Which operators carry a lower bound: 6 electrons in 5 orbitals of [H₃C···H···CH=CH₂]⁻ with H1 1.31 Å from C2 and 1.31 Å from C6

The reacting complex [H₃C···H···CH=CH₂]⁻, with H1 1.31 Å from C2 and 1.31 Å from C6, in a straight line. Bond lengths in Å: C6–C7 1.32. We keep 6 electrons in 5 localized RHF/def2-SVP orbitals, and freeze the other 20. Filled in the mean field: 1 = σ(H1–C6), 2 = π(C6–C7), 3 = σ(H1–C2). Empty: 4 = π*(C6–C7), 5 = σ*(C2–H1–C6).

Let a_p and b_p remove an up and a down electron from orbital p, and E_pq = a_p†a_q + b_p†b_q. Then H = Σ h_pq E_pq + ½ Σ (pq|rs) (E_pq E_rs − δ_qr E_ps) is defined by these rounded integrals, with h_pq = h_qp and (pq|rs) = (qp|rs) = (rs|pq). Any others are set to zero. That can drop small repulsion integrals, apart from their mean field, which we add to h. With that and the rounding, this H is only a model of the active space. Energies are in millihartree.
h11 = −2271, h22 = −1697, h33 = −1892, h44 = −1559, h55 = −1407, h13 = −219, h15 = −11, h24 = −240, h35 = 214
(11|11) = 639, (11|22) = 360, (11|33) = 341, (11|44) = 441, (11|55) = 524, (22|22) = 444, (22|33) = 200, (22|44) = 451, (22|55) = 282, (33|33) = 611, (33|44) = 220, (33|55) = 518, (44|44) = 509, (44|55) = 335, (55|55) = 626
(12|12) = 17, (13|13) = 17, (14|14) = 37, (15|15) = 104, (24|24) = 126, (25|25) = 4, (35|35) = 106, (45|45) = 11
(11|13) = 23, (11|15) = 54, (11|24) = 108, (11|35) = −101, (22|13) = −4, (22|15) = 59, (22|24) = −23, (22|35) = −41, (33|13) = 26, (33|15) = −92, (33|24) = 35, (33|35) = 39, (44|13) = −6, (44|15) = 85, (44|24) = 26, (44|35) = −53, (55|13) = 47, (55|15) = −65, (55|24) = 75, (55|35) = −75
(12|14) = 23, (12|23) = −2, (12|25) = 7, (12|34) = −2, (12|45) = 11, (13|15) = −31, (13|35) = −30, (14|23) = −2, (14|25) = 11, (14|34) = −4, (14|45) = 18, (15|24) = 30, (15|35) = 11, (23|45) = −2, (24|35) = −17, (25|34) = −2, (25|45) = 7, (34|45) = −3

E₀ is the lowest energy of this finite-basis H for 6 electrons with total spin 0. ⟨H⟩ is linear in the moments γ_pq = ⟨E_pq⟩ and Γ(pq|rs) = ⟨E_pq E_rs⟩ − δ_qr γ_ps, the spin-free one- and two-electron reduced density matrices (RDMs). As H is real, we can take the state to be real, with γ_pq = γ_qp and Γ(pq|rs) = Γ(rs|pq) = Γ(qp|sr). Minimizing ⟨H⟩ over all values of the moments that meet a chosen set of necessary conditions is a semidefinite program, and gives a lower bound (the variational 2-RDM method, or bootstrap).

Our operators are the excitations E_pq, the triplet excitations M_pq = √6 b_p†a_q, the singlet pairs S_pq = b_q a_p + b_p a_q, the triplet pairs T_pq = √6 a_q a_p, the hole pairs S† and T†, and c_p = √2 a_p and c†. The square roots only clear fractions. Averaging a state over all directions of its spin leaves γ and Γ unchanged, so we always do so, for trial states too. Then γ and Γ determine the averages of our operators' products. Normal ordering gives
⟨E_pq†E_rs⟩ = δ_pr γ_qs + Γ(qp|rs)
⟨M_pq†M_rs⟩ = 3δ_pr γ_qs − Γ(qp|rs) − 2Γ(qs|rp)
⟨S_pq†S_rs⟩ = Γ(pr|qs) + Γ(ps|qr)
⟨T_pq†T_rs⟩ = Γ(pr|qs) − Γ(ps|qr)
For holes, add 2δ_pq w_rs + 2δ_rs w_pq − δ_ps w_rq − δ_rq w_ps to each Γ(pq|rs), where w = δ − γ.

The N-representability conditions that we impose are:
- Sum rules, two for the number of electrons and one for the total spin: R = Σ γ_pp − 6, R_pq = Σ_r Γ(pq|rr) − 5γ_pq and V_pq = Σ_r Γ(pr|rq) + γ_pq are zero.
- Box bounds: 0 ≤ γ_pp ≤ 2, 0 ≤ Γ(pp|qq) ≤ 4, and any other γ is within ±1 and Γ within ±2.
- ⟨A†A⟩ ≥ 0 for each single operator A above.
- The square O†O has ⟨O†O⟩ ≥ 0 for every real combination O of the operators in a chosen basis, so that their moment matrix ⟨A†B⟩ is positive semidefinite. It has a block for each type of operator, and the constant 1 counts as type E. Complete blocks give the P (S, T), Q (S†, T†) and G (E, M) conditions.

This H is small enough to diagonalize, so we do that first. To make a trial state, we take the main kets of the exact lowest state, and optimize and round their amplitudes. This trial state, which we don't normalize, gives an upper bound. In its kets, pq creates the singlet pair a_p†b_q† + a_q†b_p†, and pp creates a_p†b_p†.
ψ = 200|11 22 33⟩ − 34|11 33 44⟩ − 11|11 22 55⟩ − 10|22 33 55⟩ − 7|22 33 44⟩ + 3|11 24 33⟩ + 3|12 33 45⟩ + 2|11 24 35⟩ + 2|11 44 55⟩ − 2|13 22 44⟩ − 2|15 24 33⟩ + 2|33 44 55⟩ + |15 33 44⟩
Its energy is U ≈ −6526.929, and its correlation energy, counted from its first ket, is 37. The orbitals hold 1.99, 1.94, 1.99, 0.06 and 0.01 electrons, each rounded separately. By the gap we mean U minus the lower bound, and by a gain or loss a rise or fall of the lower bound. We also use E₀ to judge our progress and decide when to stop.

We start with all 111 operators in the basis. The bound is then −6529.744, and the gap is 2.815. Adding the T1 and T2 conditions as well, ⟨O†O + OO†⟩ ≥ 0 for every cubic O, would leave 0.377. The question is which of our operators the bound needs, if we let the gap grow to a limit of about 15.3. Choices are made before rounding, and ties or very near ties are broken arbitrarily. Gains, losses and computed bounds follow from the rounded gaps, so a very small gain or loss shows as zero. Moments, matrix entries, weights and other diagnostics are each rounded from unrounded values, so they can disagree in the last digits, or show as zero when small. Numbers are computed in floating point unless they are called proved. Proved bounds are rounded outwards, and the windows between them come from the printed numbers, as do percentages. By the minimizer we mean the optimal moments, taken near their analytic centre if they aren't unique.

Leaving aside the smallest blocks:
block | operators | gap without it | gap with no other block
E | 26 | 20.38 | 41.3
M | 25 | 4.16 | 487
S | 15 | 4.45 | 1778
S† | 15 | 8.40 | 1376
T | 10 | 2.815 | 5602
T† | 10 | 3.35 | 5451

The dual solution is a certificate: it writes ⟨H⟩ as the bound plus nonnegative terms, such as weighted squares. A term's slack is its value in ψ, so the slacks add up to the gap and show where the bound, or ψ, falls short. In a tight certificate, an operator's square can therefore have a large weight only if the operator nearly annihilates ψ. A certificate's split into squares isn't unique, so squares that we quote in different places can come from different splits.

These are some of the certificate's main squares:
weight | operator | slack
198 | E15 + 0.44 E44 + 0.37 E22 − 1.31 + … | 0.30
153 | S33† + 0.49 S13† + 0.31 S11† + 0.08 S55† + … | 0.13
150 | E24 − 0.21 E22 + 0.2 E55 + 0.2 + … | 0.26
121 | S55 − 0.22 S15 + 0.07 S44 + 0.06 S33 + … | 0.16
107 | S11† + 0.15 S22† − 0.14 S13† + 0.08 S44† + … | 0.14
52 | S22† − 0.28 S24† + 0.17 S44† + 0.08 S15† + … | 0.02
19 | M24 − 0.65 M35 + 0.57 M22 − 0.44 M31 + … | 0.08
The sum E22 + E44 counts the electrons in π(C6–C7) and π*(C6–C7) together, and that number fluctuates much less than its parts: its variance is 0.0055 in ψ, against 0.12 for E44 alone.
To see why S33† and S55† go together, note that S33†|11 22 55⟩ = S55†|11 22 33⟩. These kets have amplitudes −11 and 200 in ψ, so they cancel in S33† + 0.055 S55†. Its square averages to 0.00002 in ψ, against 0.012 for S33† alone.
Since E24 puts an electron into the nearly full π(C6–C7), it nearly annihilates ψ, and its square averages to only 0.060 there.

Losses from leaving out sum rules instead: the R_pp → 0.000; the other R_pq → 0.000; the spin rules → 0.84; all but R → 1.22.

We first remove the whole of blocks T, c and c†, which leaves a gap of 2.815. We then try removing each operator in turn, and drop E32, E33, E43, M12, M14, M21, M23, M25, M32, M33, M34, M41, M43, M45, M52, M54, S12, S13, S14, S23, S25, S34, S35, S45, S23†, S34†, T12†, T13†, T14†, T25† and T34†, which add little. That leaves a gap of 2.891. From here we remove one operator at a time. Removing an operator is like adding an infinite ε to its diagonal entry in the moment matrix. As ε grows, the bound falls at the rate Z, the operator's diagonal entry in the certificate's Gram matrix. But Z shrinks as other operators take over, at first over the range r = −Z/(dZ/dε). So Zr is a rough guide to the loss. It is usually too low, and far too low if the others can't take over fully. One extra solve gives Z and r for every operator, from the interior-point solver's Hessian on the central path at a barrier weight of gap/200. The first time, we try every removal by solving again. After that we try the four with the least Zr, five at random, and those that lost least when last tried. We take the one that loses least, and the tables show it with a random sample of the others that we tried.

Next we remove these, with the gap after each: E52 → 2.901; S25† → 2.911; M55 → 2.937; T23† → 2.968; T45† → 2.968; S22 → 3.00; T35† → 3.02; S24 → 3.07.

With 52 operators left, the gap is 3.07. We try 10 removals, and show 5.
operator | Z | r | Zr | loss
E11 | 43 | 0.0069 | 0.30 | 2.10
E15 | 197 | 0.013 | 2.6 | 14.67
E34 | 2.4 | 0.011 | 0.026 | 0.21
M31 | 11 | 0.017 | 0.19 | 0.59
S15 | 5.6 | 0.0079 | 0.044 | 0.05
We remove S15, which takes a singlet pair from σ(H1–C6) and σ*(C2–H1–C6).
The new minimizer has Γ(15|55) = 0.0022 (0.0001 in ψ; coefficient −130 in ⟨H⟩, counting every term with this moment) and Γ(35|35) = −0.122 (−0.109 in ψ; coefficient 106 in ⟨H⟩). For A = S55, B = S15, C = S33 and D = S11,
⟨A†A⟩ = 2Γ(55|55) = 0.02844
⟨A†B⟩ = 2Γ(15|55) = 0.00445, ⟨B†B⟩ = Γ(11|55) + Γ(15|51) = 0.0059
⟨A†C⟩ = 2Γ(35|35) = −0.2444, ⟨B†C⟩ = 2Γ(13|53) = −0.002, ⟨C†C⟩ = 2Γ(33|33) = 3.98
⟨A†D⟩ = 2Γ(15|15) = −0.2282, ⟨B†D⟩ = 2Γ(11|15) = −0.028, ⟨C†D⟩ = 2Γ(13|13) = 0.01, ⟨D†D⟩ = 2Γ(11|11) = 3.97
So O = A − 0.4B + 0.06C + 0.05D has ⟨O†O⟩ = −0.00080, against 0.0018 in ψ.

With 51 operators left, the gap is 3.12. We try 10 removals, and show 8.
operator | Z | r | Zr | loss
E14 | 17 | 0.0068 | 0.12 | 0.70
E34 | 2.1 | 0.012 | 0.025 | 0.19
M24 | 26 | 0.018 | 0.47 | 1.73
S11 | 0.49 | 2.2 | 1.1 | 1.83
S12† | 38 | 0.0056 | 0.21 | 0.08
S14† | 17 | 0.0053 | 0.090 | 0.06
S15† | 88 | 0.012 | 1.1 | 1.34
S22† | 47 | 0.015 | 0.71 | 9.24
We remove S14†, which puts a singlet pair into σ(H1–C6) and π*(C6–C7). That makes the constant matter more: its loss rises from 0.71 to 1.20.
The new minimizer has this moment matrix. For A = S12†, B = S14† and C = S45†,
⟨A†A⟩ = 2 − γ11 − γ22 + Γ(11|22) + Γ(12|21) = 0.0043
⟨A†B⟩ = −γ24 + Γ(11|24) + Γ(12|41) = −0.0035, ⟨B†B⟩ = 2 − γ11 − γ44 + Γ(11|44) + Γ(14|41) = 0.0044
⟨A†C⟩ = Γ(14|25) + Γ(15|24) = −0.090, ⟨B†C⟩ = −γ15 + Γ(14|45) + Γ(15|44) = 0.002, ⟨C†C⟩ = 2 − γ44 − γ55 + Γ(44|55) + Γ(45|54) = 1.92
So O = A + 0.6B + 0.05C has ⟨O†O⟩ = −0.0024, against 0.0021 in ψ.

Next we remove these, with the gap after each: S12† → 3.20; S45† → 3.20; E34 → 3.37.

With 47 operators left, the gap is 3.37. We try 10 removals, and show 7.
operator | Z | r | Zr | loss
E13 | 31 | 0.0089 | 0.28 | 0.31
E21 | 17 | 0.055 | 0.94 | 1.42
E24 | 168 | 0.021 | 3.5 | 27.6
E41 | 0.24 | 1.0 | 0.24 | 0.40
E54 | 2.6 | 0.044 | 0.11 | 0.76
M53 | 0.13 | 1.1 | 0.14 | 0.20
S44 | 0.33 | 0.20 | 0.066 | 0.18
We remove S44, which takes a singlet pair from π*(C6–C7).
The new minimizer has Γ(45|45) = −0.0164 (0.003 in ψ; coefficient 11 in ⟨H⟩), Γ(11|11) = 1.99, Γ(13|13) = 0.01, Γ(14|14) = −0.110, Γ(15|15) = −0.115, Γ(33|33) = 1.99, Γ(34|34) = 0.02, Γ(35|35) = −0.124, Γ(44|44) = 0.066 and Γ(55|55) = 0.0143. For O = S55 + 0.3 S44 + 0.1 S11 + 0.06 S33,
⟨O†O⟩ = 2Γ(55|55) + 0.18Γ(44|44) + 0.02Γ(11|11) + 0.0072Γ(33|33) + 1.2Γ(45|45) + 0.4Γ(15|15) + 0.24Γ(35|35) + 0.12Γ(14|14) + 0.072Γ(34|34) + 0.024Γ(13|13) = 0.0946 (diagonal) − 0.1070 (cross terms) = −0.0124, against 0.017 in ψ.

With 46 operators left, the gap is 3.55. We try 12 removals, and show 7.
operator | Z | r | Zr | loss
E13 | 31 | 0.0089 | 0.28 | 0.28
E41 | 0.28 | 1.0 | 0.28 | 0.51
E42 | 6.9 | 0.86 | 5.9 | 19.58
M31 | 11 | 0.018 | 0.20 | 0.91
M53 | 0.15 | 1.2 | 0.18 | 0.21
S24† | 24 | 0.0057 | 0.14 | 16.43
S35† | 248 | 0.013 | 3.2 | 21.77
We remove M53, which moves an electron from σ(H1–C2) to σ*(C2–H1–C6) and flips its spin.
The new minimizer has Γ(25|34) = 0.008 (−0.019 in ψ; coefficient −4 in ⟨H⟩) and Γ(24|35) = 0.067 (0.039 in ψ; coefficient −34 in ⟨H⟩). For A = M35, B = M24, C = M42 and D = M53,
⟨A†A⟩ = 3γ55 − 2Γ(33|55) − Γ(35|53) = 0.028
⟨A†B⟩ = −2Γ(23|54) − Γ(24|53) = −0.0051, ⟨B†B⟩ = 3γ44 − 2Γ(22|44) − Γ(24|42) = 0.182
⟨A†C⟩ = −Γ(24|35) − 2Γ(25|34) = −0.084, ⟨B†C⟩ = −3Γ(24|24) = 1.005, ⟨C†C⟩ = 3γ22 − 2Γ(22|44) − Γ(24|42) = 5.78
⟨A†D⟩ = −3Γ(35|35) = 0.370, ⟨B†D⟩ = −Γ(24|35) − 2Γ(25|34) = −0.08, ⟨C†D⟩ = −2Γ(23|54) − Γ(24|53) = −0.01, ⟨D†D⟩ = 3γ33 − 2Γ(33|55) − Γ(35|53) = 5.95
So O = A − 0.9B + 0.17C − 0.07D has ⟨O†O⟩ = −0.017, against 0.0044 in ψ.

Next we remove E13, which leaves a gap of 4.04.

With 44 operators left, the gap is 4.04. We try 10 removals, and show 6.
operator | Z | r | Zr | loss
M35 | 2.5 | 0.039 | 0.10 | 8.32
M51 | 0.091 | 3.0 | 0.27 | 0.47
S55 | 133 | 0.079 | 11 | 3.04
S24† | 24 | 0.0058 | 0.14 | 16.43
S55† | 1.5 | 3.1 | 4.7 | 14.14
T15† | 10 | 0.023 | 0.23 | 0.43
We remove T15†, which puts a triplet pair into σ(H1–C6) and σ*(C2–H1–C6).
The new minimizer has γ44 = 0.071 (0.062 in ψ). For A = T24† and B = T15†,
⟨A†A⟩ = 6 − 3γ22 − 3γ44 + Γ(22|44) − Γ(24|42) = 0
⟨A†B⟩ = Γ(12|54) − Γ(14|52) = −0.0079, ⟨B†B⟩ = 6 − 3γ11 − 3γ55 + Γ(11|55) − Γ(15|51) = 0.004
So O = A + 0.8B has ⟨O†O⟩ = −0.010, against 0.0022 in ψ.

Next we remove T24†, which leaves a gap of 4.47.

With 42 operators left, the gap is 4.47. We try 10 removals, and show 6.
operator | Z | r | Zr | loss
E15 | 183 | 0.037 | 6.8 | 23.86
E31 | 12 | 0.0053 | 0.064 | 5.32
E41 | 0.17 | 0.86 | 0.15 | 0.18
E54 | 2.6 | 0.045 | 0.12 | 13.80
M11 | 58 | 0.014 | 0.81 | 0.83
M31 | 21 | 0.024 | 0.50 | 1.20
We remove E41, which moves an electron from σ(H1–C6) to π*(C6–C7). That makes S44† matter more: its loss rises from 33.3 to 100.2.
The new minimizer has Γ(14|32) = −0.016 (0.000 in ψ; coefficient −4 in ⟨H⟩) and Γ(14|14) = −0.12 (−0.07 in ψ; coefficient 37 in ⟨H⟩). For A = E14, B = E23 and C = E41,
⟨A†A⟩ = γ44 + Γ(14|41) = 0.0080
⟨A†B⟩ = Γ(14|32) = −0.0165, ⟨B†B⟩ = γ33 + Γ(23|32) = 0.064
⟨A†C⟩ = Γ(14|14) = −0.116, ⟨B†C⟩ = Γ(14|23) = 0.00, ⟨C†C⟩ = γ11 + Γ(14|41) = 1.92
So O = A + 0.2B + 0.06C has ⟨O†O⟩ = −0.0030, against 0.0039 in ψ.

With 41 operators left, the gap is 4.65. We try 12 removals, and show 7.
operator | Z | r | Zr | loss
E12 | 21 | 0.0079 | 0.17 | 0.36
E14 | 13 | 0.023 | 0.30 | 0.94
E54 | 3.0 | 0.044 | 0.13 | 13.67
M11 | 59 | 0.016 | 0.94 | 1.04
M51 | 0.16 | 3.6 | 0.58 | 1.23
S55 | 125 | 0.089 | 11 | 2.98
S24† | 45 | 0.0092 | 0.41 | 16.93
We remove E12, which moves an electron from π(C6–C7) to σ(H1–C6).
The new minimizer has Γ(23|45) = −0.05 (0.00 in ψ; coefficient −4 in ⟨H⟩) and Γ(12|45) = −0.030 (−0.017 in ψ; coefficient 22 in ⟨H⟩). For A = E12, B = E54 and C = E23,
⟨A†A⟩ = γ22 + Γ(12|21) = 0.016
⟨A†B⟩ = Γ(12|45) = −0.030, ⟨B†B⟩ = γ44 + Γ(45|54) = 0.068
⟨A†C⟩ = Γ(12|32) = −0.007, ⟨B†C⟩ = Γ(23|45) = −0.045, ⟨C†C⟩ = γ33 + Γ(23|32) = 0.064
So O = A + 0.7B + 0.5C has ⟨O†O⟩ = −0.015, against 0.029 in ψ.

With 40 operators left, the gap is 5.01. We try 16 removals, and show 6.
operator | Z | r | Zr | loss
E23 | 2.9 | 0.20 | 0.58 | 0.85
E42 | 6.5 | 0.90 | 5.9 | 24.69
E45 | 93 | 0.065 | 6.0 | 44.4
M13 | 22 | 0.084 | 1.8 | 2.00
M31 | 21 | 0.027 | 0.57 | 1.25
S24† | 29 | 0.0062 | 0.18 | 17.48
We remove E23, which moves an electron from σ(H1–C2) to π(C6–C7).
The new minimizer has Γ(23|54) = 0.04 (0.00 in ψ; coefficient −4 in ⟨H⟩) and Γ(12|45) = −0.032 (−0.017 in ψ; coefficient 22 in ⟨H⟩). For A = E45, B = E23 and C = E21,
⟨A†A⟩ = γ55 + Γ(45|54) = 0.016
⟨A†B⟩ = Γ(23|54) = 0.043, ⟨B†B⟩ = γ33 + Γ(23|32) = 0.07
⟨A†C⟩ = Γ(12|45) = −0.032, ⟨B†C⟩ = γ13 + Γ(12|23) = 0.010, ⟨C†C⟩ = γ11 + Γ(12|21) = 0.07
So O = A − 0.5B + 0.4C has ⟨O†O⟩ = −0.028, against 0.020 in ψ.

Next we remove E14, which leaves a gap of 7.02.

With 38 operators left, the gap is 7.02. We try 14 removals, and show 8.
operator | Z | r | Zr | loss
E11 | 45 | 0.012 | 0.54 | 246.0
E21 | 13 | 0.073 | 0.95 | 1.08
E42 | 7.0 | 1.1 | 7.7 | 24.3
E53 | 1.1 | 1.2 | 1.3 | 3.07
E54 | 2.7 | 0.16 | 0.43 | 13.27
M11 | 41 | 0.029 | 1.2 | 93.2
M31 | 23 | 0.029 | 0.67 | 1.11
S24† | 23 | 0.0080 | 0.18 | 169.2
We remove E21, which moves an electron from σ(H1–C6) to π(C6–C7).
The new minimizer has Γ(12|45) = −0.050 (−0.017 in ψ; coefficient 22 in ⟨H⟩), Γ(45|54) = −0.017 (0.001 in ψ; coefficient 11 in ⟨H⟩), γ11 = 1.98, γ55 = 0.018 and Γ(12|21) = −1.92. For O = E45 + 0.6 E21,
⟨O†O⟩ = [γ55 + Γ(45|54)] + 0.36[γ11 + Γ(12|21)] + 1.2Γ(12|45) = 0.001 + 0.022 − 0.060 = −0.037, against 0.015 in ψ.

With 37 operators left, the gap is 8.10. We try 10 removals, and show 8.
operator | Z | r | Zr | loss
E45 | 13 | 0.012 | 0.16 | 41.3
E54 | 3.0 | 0.17 | 0.51 | 13.34
M11 | 43 | 0.017 | 0.73 | 93.0
M13 | 22 | 0.058 | 1.3 | 1.60
M22 | 20 | 0.031 | 0.62 | 0.99
M44 | 18 | 0.048 | 0.86 | 1.18
S24† | 38 | 0.0052 | 0.20 | 212.3
S55† | 1.7 | 3.1 | 5.3 | 14.44
We remove M22, which flips the spin in π(C6–C7). That makes the constant matter more: its loss rises from 1.90 to 3.67.
The new minimizer has Γ(12|23) = −0.014 (−0.001 in ψ; coefficient −4 in ⟨H⟩). For A = M22, B = M31 and C = M13,
⟨A†A⟩ = 3γ22 − 3Γ(22|22) = 0.004
⟨A†B⟩ = −2Γ(12|23) − Γ(13|22) = 0.022, ⟨B†B⟩ = 3γ11 − 2Γ(11|33) − Γ(13|31) = 0.02
⟨A†C⟩ = −2Γ(12|23) − Γ(13|22) = 0.022, ⟨B†C⟩ = −3Γ(13|13) = −0.027, ⟨C†C⟩ = 3γ33 − 2Γ(11|33) − Γ(13|31) = 0.04
So O = A − 0.8B − 0.7C has ⟨O†O⟩ = −0.060, against 0.013 in ψ.

Next we remove these, with the gap after each: M13 → 9.86; S11 → 10.91.

With 34 operators left, the gap is 10.91. We try 13 removals, and show 7.
operator | Z | r | Zr | loss
E45 | 8.4 | 0.034 | 0.29 | 40.8
E53 | 1.9 | 0.92 | 1.7 | 3.75
M15 | 76 | 0.094 | 7.1 | 57.4
S33 | 0.35 | 1.3 | 0.46 | 0.22
S11† | 107 | 0.054 | 5.8 | 233.5
S24† | 45 | 0.0064 | 0.29 | 212.5
S33† | 140 | 0.085 | 12 | 46.3
We remove S33, which takes a singlet pair from σ(H1–C2).
The new minimizer has Γ(35|35) = −0.180 (−0.11 in ψ; coefficient 106 in ⟨H⟩), Γ(33|33) = 1.98 and Γ(55|55) = 0.0113. For O = S55 + 0.1 S33,
⟨O†O⟩ = 2Γ(55|55) + 0.02Γ(33|33) + 0.4Γ(35|35) = 0.0226 + 0.0396 − 0.0720 = −0.0098, against 0.018 in ψ.

Next we remove these, with the gap after each: S55 → 11.13; the constant → 15.04.

Every removal that we try now would take the gap past our limit, so we stop. A check of all the removals shows that the cheapest, of M51, would raise it to 18.69. We end with these 31 operators, for which the bound is −6541.97 and the gap is 15.04:
Block E: all but the constant, E12, E13, E14, E21, E23, E32, E33, E34, E41, E43 and E52
Block M: M11, M15, M24, M31, M35, M42, M44, M51
Block S†: all but S12†, S14†, S23†, S25†, S34† and S45†

Losses don't add. Two operators that can stand in for each other lose more together than the sum, and two that need each other lose less. We try a random 40 of the 300 pairs that share an orbital or a block. These are the three that lose most relative to the sum, the two that lose least, and three more at random:
A | B | without A | without B | without both
E11 | E45 | 257.2 | 38.5 | 292
E31 | E44 | 18.3 | 43.3 | 242.0
E45 | E54 | 38.5 | 10.50 | 38.5
E53 | S33† | 7.17 | 341 | 606
M11 | M51 | 97.6 | 3.65 | 108.1
M24 | M42 | 68.6 | 26.4 | 210.4
M24 | S24† | 68.6 | 219.0 | 282.2
S11† | S44† | 233.0 | 169.0 | 332

The sum-of-squares certificate for the conditions that we chose, rounded to rational numbers and verified in exact arithmetic, proves E₀ ≥ −6541.98. These are some of its main squares:
weight | operator | slack
225 | E24 − 0.25 E22 + 0.24 E11 + 0.18 E42 + … | 1.0
219 | E15 − 0.42 E55 + 0.26 E44 + 0.2 E22 + … | 1.1
159 | S33† + 0.28 S35† − 0.12 S15† + 0.11 S55† + … | 2.0
150 | E35 + 0.51 E31 − 0.13 E55 + 0.11 E53 + … | 1.3
77 | S11† + 0.81 S15† − 0.32 S35† + 0.16 S24† + … | 2.7
31 | M24 + 0.23 M31 − 0.18 M42 − 0.17 M44 + … | 0.3
Note that E24|11 33 44⟩ = E42|11 22 33⟩. These kets have amplitudes −34 and 200 in ψ, so they cancel in E24 + 0.17 E42. Its square averages to 0.0042 in ψ, against 0.060 for E24 alone.

With the trial state, we have proved −6541.98 ≤ E₀ ≤ −6526.92, a window of 15.06, or 41% of ψ's correlation energy. Our earlier diagonalization gave E₀ ≈ −6527.30, so the lower bound is off by 14.68 and the upper by 0.38.